Anderson's cluster bound for the Ising model in a tilted field on the infinite body-centred cubic lattice

Each site is bonded to its eight nearest neighbours. With Pauli matrices, H = Σ J ZᵢZⱼ − Σ h Xᵢ − Σ b Zᵢ. Enclose the ground-state energy per site, e₀, for
  J = −1; h = 2; b = 2

Bounds are rounded outwards (lower ones down, upper ones up). Percentages come from the rounded numbers as printed.

The lattice contains a star with six arms, with bonds 1–2, 1–3, 1–4, 1–5, 1–6, 1–7. Let K be the same model on this cluster, with J = −4; h = 6 on site 1 and 1 elsewhere; b = 6 on site 1 and 1 elsewhere. Its couplings total ΣJ = −24, Σh = 12, Σb = 12, which is what H has for 6 sites, counting half of each bond at a site. The lattice's symmetries reach every site and every bond, so all copies of K add up to a multiple of H. Hence e₀ is at least K's lowest level divided by that number of sites.

No off-diagonal element is positive, so by Perron–Frobenius some ground state is nonnegative and has every symmetry. Up to the site permutations (2 3 4 5 6 7) and (2 3), the amplitudes (with their weights) are ψ₁ on ↑↑↑↑↑↑↑ (1), ψ₂ on ↓↑↑↑↑↑↑ (1), ψ₃ on ↑↓↑↑↑↑↑ (6), ψ₄ on ↓↓↑↑↑↑↑ (6), ψ₅ on ↑↓↓↑↑↑↑ (15), ψ₆ on ↓↓↓↑↑↑↑ (15), ψ₇ on ↑↓↓↓↑↑↑ (20), ψ₈ on ↓↓↓↓↑↑↑ (20), ψ₉ on ↑↓↓↓↓↑↑ (15), ψ₁₀ on ↓↓↓↓↓↑↑ (15), ψ₁₁ on ↑↓↓↓↓↓↑ (6), ψ₁₂ on ↓↓↓↓↓↓↑ (6), ψ₁₃ on ↑↓↓↓↓↓↓ (1), ψ₁₄ on ↓↓↓↓↓↓↓ (1). The weight w counts the configurations that share an amplitude. K is symmetric for the squared norm Σ wψ², and ⟨K⟩ = Σ wψ(Kψ)/Σ wψ². On the amplitudes, K acts as
  (Kψ)₁ = −36ψ₁ − 6ψ₂ − 6ψ₃
  (Kψ)₂ = −6ψ₁ + 24ψ₂ − 6ψ₄
  (Kψ)₃ = −ψ₁ − 26ψ₃ − 6ψ₄ − 5ψ₅
  (Kψ)₄ = −ψ₂ − 6ψ₃ + 18ψ₄ − 5ψ₆
  (Kψ)₅ = −2ψ₃ − 16ψ₅ − 6ψ₆ − 4ψ₇
  (Kψ)₆ = −2ψ₄ − 6ψ₅ + 12ψ₆ − 4ψ₈
  (Kψ)₇ = −3ψ₅ − 6ψ₇ − 6ψ₈ − 3ψ₉
  (Kψ)₈ = −3ψ₆ − 6ψ₇ + 6ψ₈ − 3ψ₁₀
  (Kψ)₉ = −4ψ₇ + 4ψ₉ − 6ψ₁₀ − 2ψ₁₁
  (Kψ)₁₀ = −4ψ₈ − 6ψ₉ − 2ψ₁₂
  (Kψ)₁₁ = −5ψ₉ + 14ψ₁₁ − 6ψ₁₂ − ψ₁₃
  (Kψ)₁₂ = −5ψ₁₀ − 6ψ₁₁ − 6ψ₁₂ − ψ₁₄
  (Kψ)₁₃ = −6ψ₁₁ + 24ψ₁₃ − 6ψ₁₄
  (Kψ)₁₄ = −6ψ₁₂ − 6ψ₁₃ − 12ψ₁₄
For any positive ψ, the lowest level is a weighted average of the entry-by-entry ratios Kψ/ψ, as the overlap of ψ with that nonnegative ground state shows. So the least ratio is a lower bound (Barta). ψ = (99, 10, 11, 2, 2, 1, 1, 1, 1, 1, 1, 1, 1, 1) gives Kψ = (−3690, −366, −407, −45, −64, −8, −21, −6, −8, −12, 2, −18, 12, −24), so e₀ ≥ (−410/11)/6 = −205/33 ≥ −6.2122.

For an upper bound, give every site the unnormalized amplitudes (9, 1) on ↑, ↓, with ⟨Z⟩ = 40/41 and ⟨X⟩ = 9/41. With 4 bonds per site, e₀ ≤ −4·(40/41)·(40/41) − 2·(9/41) − 2·(40/41) ≤ −6.1975.

Hence −6.2122 ≤ e₀ ≤ −6.1975, a gap of 0.24% of the trial energy's depth below the spectrum's mean (at 0).